Bounds on the spin states of ions of spin 1/2 and 1 joined by two ligands at 90°

The cluster has seven orbitals and 11 electrons, with model parameters in eV:
- ion A: orbital d₁ at ε = −1; U = 5
- ligands L and M: orbitals x and y at ε = −6; U = 3, J = 0.6
- ion B: orbitals d₁ and d₂ at ε = −4.4; U = 5, J = 0.8
Each atom has Σ εᵢnᵢ + U Σ nᵢ↑nᵢ↓, plus Kanamori's (U − 5J/2)nᵢnⱼ − 2J Sᵢ·Sⱼ + J(c†ᵢ↑c†ᵢ↓cⱼ↓cⱼ↑ + h.c.) for each pair of its orbitals. The hopping −t Σσ (c†ᵢσ cⱼσ + h.c.) has t = 1.06 for A(d₁)–L(x), A(d₁)–L(y), B(d₁)–L(y), A(d₁)–M(x), A(d₁)–M(y) and B(d₁)–M(y); t = −1.06 for B(d₁)–L(x) and B(d₁)–M(x); t = 0.1 for A(d₁)–B(d₁).

E(S) is this finite model's lowest energy with total spin S, measured from −31.2 eV, the rounded minimum without hopping. Which spin is lowest, and how much of the Hilbert space does a proof need?

Bounds are rounded outwards (lower ones down, upper ones up, after a tiny safety margin that can shift even round values). Differences and percentages come from the printed numbers.

Write n(s) for an atom with n electrons and spin s. The atomic multiplets used below are
- A: 0(0) at 0; 1(1/2) at −1; 2(0) at 3
- L and M: 2(1) at −10.8; 2(0) at −9.6 and −8.4; 3(1/2) at −12; 4(0) at −12
- B: 1(1/2) at −4.4; 2(1) at −6.2; 2(0) at −4.6; 3(1/2) at −2.2

Sort the states of spin S into classes by the multiplet on each atom, merging classes that differ by a symmetry of the bond pattern. If a state's parts have lengths xₖ, then ⟨H⟩ ≥ Σ fₖxₖ² − 2Σ τₖₗxₖxₗ, where fₖ is class k's atomic energy and τₖₗ, for l < k, is the norm of the hopping between two classes. So this comparison matrix's lowest eigenvalue bounds E(S) from below. H also conserves the parity of the electron count in each of {A(d₁), L(x), L(y), M(x), M(y), B(d₁)} and B(d₂), so each parity sector can have its own matrix, and E(S) is at least the least of their bounds. Numerically a lowest state lies in (even, odd) for S = 1/2 and 3/2. There the matrix has 11 classes for S = 1/2 and five classes for S = 3/2.

class | A L M B | f | τ to earlier rows, S = 1/2 | τ to earlier rows, S = 3/2 | x² at the bound, S = 3/2 | true weight
1 | 1(1/2) 4(0) 4(0) 2(1) | 0 | – | – | 0.673 | 0.716
2 | 1(1/2) 4(0) 4(0) 2(0) | 1.6 | – | no such state | – | –
3 | 1(1/2) 4(0) 3(1/2) 3(1/2) | 4 | 2.12 to 1, 2.12 to 2 | 2.12 to 1 | 0.145 | 0.131
4 | 2(0) 4(0) 3(1/2) 2(1) | 4 | 2.12 to 1, 0.100 to 3 | 2.12 to 1, 0.100 to 3 | 0.145 | 0.131
5 | 0(0) 4(0) 4(0) 3(1/2) | 5 | 0.122 to 1, 0.0707 to 2, 3.00 to 3 | no such state | – | –
6 | 2(0) 4(0) 3(1/2) 2(0) | 5.6 | 2.12 to 2, 0.100 to 3 | no such state | – | –
7 | 2(0) 4(0) 4(0) 1(1/2) | 5.8 | 0.122 to 1, 0.0707 to 2, 2.60 to 4, 1.50 to 6 | no such state | – | –
8 | 2(0) 3(1/2) 3(1/2) 3(1/2) | 8 | 2.12 to 3, 1.84 to 4, 1.84 to 6 | 2.12 to 3, 2.12 to 4 | 0.026 | 0.012
9 | 2(0) 4(0) 2(1) 3(1/2) | 9.2 | 1.50 to 3, 0.750 to 4, 1.30 to 6 | 1.50 to 3, 1.50 to 4 | 0.011 | 0.010
10 | 2(0) 4(0) 2(0) 3(1/2) | 10.4 | 1.50 to 3, 1.30 to 4, 0.750 to 6 | no such state | – | –
11 | 2(0) 4(0) 2(0) 3(1/2) | 11.6 | 1.50 to 3, 1.30 to 4, 0.750 to 6 | no such state | – | –

With their entries unrounded, the matrices' lowest eigenvalues are at least −2.9644 and −1.9691. Next, keep all states below a cut in f. Alone they give an upper bound. Keeping their coupling to the rest, whose own block is replaced by floors from its comparison matrix, gives a lower bound. For S = 3/2 the cuts keep 1, 1, 13, 25 and 35 of 35 states. The last row is a verified diagonalization, and the others took 0.3 s in all.

method | E(1/2) | E(3/2)
classes by charge alone | ≥ −3.4934 | ≥ −2.0842
classes by multiplet | ≥ −3.7265 | ≥ −2.0842
classes by multiplet and parity | ≥ −2.9644 | ≥ −1.9691
cut at 1 eV | [−2.965, 0.001] | [−1.970, 0.001]
cut at 3 eV | [−2.965, 0.001] | [−1.970, 0.001]
cut at 6 eV | [−1.814, −1.609] | [−1.817, −1.604]
cut at 10 eV | [−1.8140, −1.7457] | [−1.8164, −1.8163]
cut at 16 eV | [−1.8140, −1.8139] | [−1.8164, −1.8163]
all states | [−1.81393, −1.81392] | [−1.81636, −1.81635]

For S = 3/2 the multiplet bound in the sector shown misses the last row's upper end by 0.15275 eV, or 8.4% of |E(3/2)|, which measures the gain from hopping. Making the true state's couplings between classes all negative changes nothing, so the slack comes from its parts not attaining the norms and floors. Finer classes needn't help: for S = 1/2, splitting the charge classes by multiplet lowers the bound. The ground state is a quartet, and the doublet is 2.42 to 2.44 meV higher. Given its upper bound, the rows down to the cut at 6 eV already exclude the other spin shown. Comparing the bounds by multiplet and parity with each other would wrongly favour S = 1/2.

With every hopping scaled, the bound by multiplet and parity and a numerical eigenvector give these brackets.

factor | E(1/2) | E(3/2) | width/|E(3/2)|
0.25 | [−0.150, −0.138] | [−0.1399, −0.1379] | 1.5%
0.5 | [−0.675, −0.525] | [−0.546, −0.525] | 4.0%
1.5 | [−6.312, −3.774] | [−3.864, −3.484] | 11%
2 | [−10.347, −6.565] | [−5.976, −5.332] | 12%